Three proposed lower bounds for masses 9, 1 and 4 and charges −1, −1 and 3

In the 3D continuum (ħ = 1), three particles with masses 9, 1 and 4 and charges −1, −1 and 3 have
H = p₁²/18 + p₂²/2 + p₃²/8 + 1/r₁₂ − 3/r₁₃ − 3/r₂₃.
E is the bottom of the spectrum at zero total momentum.
Test these claims.
(a) With reduced masses 36/13 and 0.8, the cross term p₁·p₂ vanishes for s orbitals and the repulsion is positive, so E ≥ −162/13 − 3.6.
(b) With reduced masses the bare state is exp(−108r₁₃/13 − 2.4r₂₃), where ⟨r₁₂⟩ ≤ 0.6574. Bazley's projection gives E ≥ −1044/65 + min(1/0.6574, 2.7).
(c) Particle 1 has at least −162/13, and screens particle 2's attraction from 3 to 2, so E ≥ −162/13 − 0.8·2²/2.

Final and intermediate bounds are rounded outwards (lower ones down, upper ones up) unless marked otherwise, with their coefficients rounded in the safe direction and the masses around a fixed centre up. The gap comes from the printed bounds.

1. A trial state. Any state's mean energy bounds E from above. Put r₁₂ = x + y, r₁₃ = x + z, r₂₃ = y + z, with volume r₁₂r₁₃r₂₃ dx dy dz. For the weight exp(−αx − βy − γz), let Π = αβγ. In units of 1/Π³, the overlap (the integral of 1) is 2(α + β + γ)(αβ + αγ + βγ) − 4Π, and the integral of 1/r₁₂ is 2α²β² + (α + β + γ)Π. By parts, ψ = e^(−F) has ⟨p²⟩ = ⟨∇²F⟩/2. Take ψ = exp(−r₁₂/2 − 13r₁₃/2 − r₂₃).
ψ² has (α, β, γ) = (14, 3, 15), Π = 630 and overlap 2·32·297 − 4·630 = 16488. 1/r₁₂ gives 2·42² + 20160 = 23688, 1/r₁₃ gives 2·210² + 20160 = 108360 and 1/r₂₃ gives 2·45² + 20160 = 24210.
Then p₁² gives (1/2)·23688 + (13/2)·108360 = 716184, p₂² gives (1/2)·23688 + 24210 = 36054 and p₃² gives (13/2)·108360 + 24210 = 728550. The kinetic energy is (1/18)·716184 + (1/2)·36054 + (1/8)·728550 = 595535/4 and the net attraction is −23688 + 3·108360 + 3·24210 = 374022.
Multiplying the exponents by λ gives ⟨H⟩ ≤ 9.02983λ² − 22.6844λ. At λ ≈ 1.256, E ≤ −22.6844²/(4·9.02983) ≤ −14.246.

2. A bound that holds. Since p₃² = (p₁ + p₂)² = 5p₁²/8 − 5p₂²/3 + (8/3)((3/8)p₁ + p₂)², the kinetic energy is at least that of masses 3.75 and 12/7 around a fixed centre. Without 1/r₁₂ the ground state is exp(−45r₁₃/4 − 36r₂₃/7), at −135/8 − 54/7 = −1377/56, and the next level is 81/14 higher. The bare ground state has ⟨r₁₂⟩ = 3/(45/2) + 3/(72/7) − (3·(45/4)² + 7·(45/4)·(36/7) + 3·(36/7)²)/(2·(459/28)³) ≤ 0.3270, so by Cauchy–Schwarz 1/r₁₂ is at least 1/0.3270 times its projector. That lifts this one state and leaves the next level where it is.
E ≥ −1377/56 + min(1/0.3270, 81/14) ≥ −21.532.

3. The claims.
(a) comes to about −16.062, which the bounds here don't decide. The argument fails. The term (1/4)p₁·p₂ takes both signs, and a correlated state can make it negative.
(b) comes to about −14.540, which the bounds here don't decide. The argument fails. That state isn't an eigenfunction without repulsion. The term (1/4)p₁·p₂ takes both signs, and a correlated state can make it negative.
(c) comes to −14.062 (rounded down), and is false: the trial state lies at least 0.184 below it. By Newton's theorem 1/r₂₃ is the most that a spherical cloud can repel, so this is an upper bound.

Result: −21.532 ≤ E ≤ −14.246. The gap is 51.1% of the trial state's total binding, 14.246.